Order of two Bloch levels at Γ in a tetragonal lattice with space group P4nc

A particle in the infinite continuum has H = −∇² + V, with

V = −0.4 C₁ + 0.5 C₂ − 0.4 C₃
C₁ = cos x sin z + cos y sin z
C₂ = sin 2z
C₃ = sin 2x sin y − sin x sin 2y

The coordinates are the phases bᵢ·r of the cell's reciprocal basis, so ∇² = ∂x² + ∂y² + 0.75∂z², with energies in units of ħ²b₁²/2m. Reciprocal vectors G = (h, j, l) have integer entries, and |G|² = h² + j² + 0.75l².

At Bloch vector k = (0, 0, 0), sector A is even under (x, y, z) → (−y + π, −x + π, z + π), and odd under (y + π, x + π, z + π). Sector B is even under (−y + π, −x + π, z + π), and odd under (−x + π, y + π, z + π). Bound their lowest levels, E_A and E_B, and Δ = E_B − E_A.

Bounds are rounded outwards (lower ones down, upper ones up). Percentages and bounds on Δ come from the printed numbers.

Term by term V ≥ −(0.4×2 + 0.5×1 + 0.4×2) = −2.1, and subdividing the cell proves V ≥ v = −1.17.

Sector A has symmetrized waves of kinetic energy 1, 1.75, 1.75, …, of which 19 are needed.

function | kinetic energy t | mean square
f₁ = sin x + sin y | 1 | 1
f₂ = sin(x − y) | 2 | 1/2
f₃ = sin(x + y) sin z | 2.75 | 1/4
f₄ = sin(x + y) cos z | 2.75 | 1/4
f₅ = sin 2x − sin 2y | 4 | 1
f₆ = sin x sin 2z + sin y sin 2z | 4 | 1/2
f₇ = sin 2x sin z + sin 2y sin z | 4.75 | 1/2
f₈ = sin 2x cos z + sin 2y cos z | 4.75 | 1/2
f₉ = sin(x − y) sin 2z | 5 | 1/4
f₁₀ = sin 2x sin 2z − sin 2y sin 2z | 7 | 1/2
f₁₁ = sin(2x − 2y) | 8 | 1/2
f₁₂ = sin(x + y) cos 3z | 8.75 | 1/4
f₁₃ = sin(3x + y) − sin(x + 3y) | 10 | 1
f₁₄ = sin(3x − y) + sin(x − 3y) | 10 | 1
f₁₅ = sin 2x cos 3z + sin 2y cos 3z | 10.75 | 1/2
f₁₆ = sin(2x − 2y) sin 2z | 11 | 1/4
f₁₇ = sin(3x + y) sin 2z − sin(x + 3y) sin 2z | 13 | 1/2
f₁₈ = sin(3x − y) sin 2z + sin(x − 3y) sin 2z | 13 | 1/2
f₁₉ = sin x cos 4z + sin y cos 4z | 13 | 1/2

C₁f₁ = f₃ + (1/2) f₇
C₂f₁ = f₆
C₃f₁ = −(1/2) f₂ + (1/2) f₅ − (1/2) f₁₁ − (1/4) f₁₃ + (1/4) f₁₄
Vf₁ = 0.2 f₂ − 0.4 f₃ − 0.2 f₅ + 0.5 f₆ − 0.2 f₇ + 0.2 f₁₁ + 0.1 f₁₃ − 0.1 f₁₄
C₁f₆ = (1/2) f₄ + (1/4) f₈ − (1/2) f₁₂ − (1/4) f₁₅
C₂f₆ = (1/2) f₁ − (1/2) f₁₉
C₃f₆ = −(1/2) f₉ + (1/2) f₁₀ − (1/2) f₁₆ − (1/4) f₁₇ + (1/4) f₁₈
Vf₆ = 0.25 f₁ − 0.2 f₄ − 0.1 f₈ + 0.2 f₉ − 0.2 f₁₀ + 0.2 f₁₂ + 0.1 f₁₅ + 0.2 f₁₆ + 0.1 f₁₇ − 0.1 f₁₈ − 0.25 f₁₉

So f₁ has energy θ = 1, and squared couplings (after normalization) w₂ = 0.2²/2 = 0.02, w₃ = 0.4²/4 = 0.04, w₅ = 0.2² = 0.04, w₆ = 0.5²/2 = 0.125, w₇ = 0.2²/2 = 0.02, w₁₁ = 0.2²/2 = 0.02, w₁₃ = 0.1² = 0.01 and w₁₄ = 0.1² = 0.01. Orthogonal to f₁ and f₆, H ≥ t + v ≥ 1.75 − 1.17 = 0.58. So E = 0.579 is a lower bound if the Schur complement of H − E on f₁ and f₆ is nonnegative. Each other function lowers that by at most the product of its couplings over t + v − E, which leaves [[a, b], [b, c]], with
a = 0.421 − 0.02/0.251 − 0.04/1.001 − 0.04/2.251 − 0.02/3.001 − 0.02/6.251 − 0.02/8.251 ≥ 0.2713
c = 1.7105 − 0.01/1.001 − 0.005/3.001 − 0.01/3.251 − 0.02/5.251 − 0.01/7.001 − 0.005/9.001 − 0.01/9.251 − 0.04125/11.251 ≥ 1.6852
b = 0.25
As a > 0 and ac ≥ b², E_A ≥ 0.579. From above, f₁ + u f₆ has energy (1 + 0.5 u + 2 u²)/(1 + 0.5 u²), and u = −0.16 gives E_A ≤ 0.959.

Sector B starts at t = 1, 2, 4, …, of which twelve are needed.

function | t | mean square
g₁ = cos x − cos y | 1 | 1
g₂ = sin x sin y | 2 | 1/4
g₃ = cos x sin 2z − cos y sin 2z | 4 | 1/2
g₄ = cos 2x cos z − cos 2y cos z | 4.75 | 1/2
g₅ = cos 2x sin z − cos 2y sin z | 4.75 | 1/2
g₆ = sin x sin y sin 2z | 5 | 1/8
g₇ = sin 2x sin 2y | 8 | 1/4
g₈ = sin 3x sin y + sin x sin 3y | 10 | 1/2
g₉ = cos 2x cos 3z − cos 2y cos 3z | 10.75 | 1/2
g₁₀ = sin 2x sin 2y sin 2z | 11 | 1/8
g₁₁ = sin 3x sin y sin 2z + sin x sin 3y sin 2z | 13 | 1/4
g₁₂ = cos x cos 4z − cos y cos 4z | 13 | 1/2

C₁g₁ = (1/2) g₅
C₂g₁ = g₃
C₃g₁ = g₂ − g₇ + (1/2) g₈
Vg₁ = −0.4 g₂ + 0.5 g₃ − 0.2 g₅ + 0.4 g₇ − 0.2 g₈
C₁g₃ = (1/4) g₄ − (1/4) g₉
C₂g₃ = (1/2) g₁ − (1/2) g₁₂
C₃g₃ = g₆ − g₁₀ + (1/2) g₁₁
Vg₃ = 0.25 g₁ − 0.1 g₄ − 0.4 g₆ + 0.1 g₉ + 0.4 g₁₀ − 0.2 g₁₁ − 0.25 g₁₂

Here θ = 1, and w₂ = 0.4²/4 = 0.04, w₃ = 0.5²/2 = 0.125, w₅ = 0.2²/2 = 0.02, w₇ = 0.4²/4 = 0.04 and w₈ = 0.2²/2 = 0.02. Keeping g₁ and g₃, with E = 0.679 below 2 − 1.17:
a = 0.321 − 0.04/0.151 − 0.02/2.901 − 0.04/6.151 − 0.02/8.151 ≥ 0.0402
c = 1.6605 − 0.005/2.901 − 0.02/3.151 − 0.005/8.901 − 0.02/9.151 − 0.04125/11.151 ≥ 1.6459
b = 0.25
As a > 0 and ac ≥ b², E_B ≥ 0.679. From above, g₁ + u g₃ has energy (1 + 0.5 u + 2 u²)/(1 + 0.5 u²), and u = −0.16 gives E_B ≤ 0.959.

So far −0.28 ≤ Δ ≤ 0.38, which leaves the order open. Now let P project on a sector's n functions of least kinetic energy, listed above or not. Ritz's upper bound ignores the rest. Schur's lower bound keeps the couplings to them, but lowers V to −1.17 among them. Aronszajn's lowers W = V + 1.17 ≥ 0 to WP(PWP)⁻¹PW, and also bounds the second level, which Temple's inequality needs.

sector | n | Ritz (upper) | Schur | Aronszajn | Temple | (upper − best lower)/splitting | time
A | 1 | 1.00 | 0.57 | 0.57 | no bound | 3226% | 4 ms
A | 3 | 1.00 | 0.68 | 0.73 | no bound | 2025% | 5 ms
A | 9 | 0.906 | 0.889 | 0.890 | 0.760 | 120% | 5 ms
A | 21 | 0.8990 | 0.8925 | 0.8926 | 0.8095 | 48% | 7 ms
A | 49 | 0.89361 | 0.89338 | 0.89338 | 0.88861 | 1.7% | 13 ms
A | 111 | 0.8934045 | 0.8934030 | 0.8934030 | 0.8933436 | 0.011% | 38 ms
A | 245 | 0.89340312 | 0.89340310 | 0.89340310 | 0.89340304 | 0.00015% | 0.1 s
B | 1 | 1.00 | 0.67 | 0.70 | −2.16 | 2251% | 4 ms
B | 4 | 0.923 | 0.902 | 0.903 | 0.834 | 150% | 5 ms
B | 9 | 0.9151 | 0.9052 | 0.9054 | 0.8553 | 73% | 5 ms
B | 20 | 0.90702 | 0.90670 | 0.90670 | 0.90397 | 2.4% | 6 ms
B | 44 | 0.9067389 | 0.9067330 | 0.9067331 | 0.9066410 | 0.044% | 7 ms
B | 98 | 0.90673342 | 0.90673341 | 0.90673341 | 0.90673323 | 7.5×10⁻⁵% | 24 ms

Hence 0.01333029 ≤ Δ ≤ 0.01333032, and A is lower. Among all the levels at this k (uncertified), E_A is shared by bands 4 and 5 and E_B is band 6.

First-order perturbation theory gives Δ = 0, missing the splitting. Second order gives 1 − 0.02/1 − 0.04/1.75 − 0.165/3 − 0.02/3.75 − 0.02/7 − 0.02/9 ≈ 0.89173 for A, which is provably too low, by about 13% of |Δ|. For B it gives 1 − 0.04/1 − 0.125/3 − 0.02/3.75 − 0.04/7 − 0.02/9 ≈ 0.90506, which is provably too low, by about 13% of |Δ|.

Against E_A ≈ 0.89340, at n = 9 the Ritz value, 0.90559, is 0.01219 too high and the Schur bound, 0.88983, is 0.00357 too low. The omitted part of the state has mean kinetic energy 6.0 and mean potential −0.1 (uncertified), where the bound assumes −1.17. Giving every omitted function the least of their kinetic energies, 4.75, makes the Schur bound 0.87935, which multiplies its error by 3.9. Using the floor −2.1 instead makes the Schur bound 0.88389, which multiplies its error by 2.7.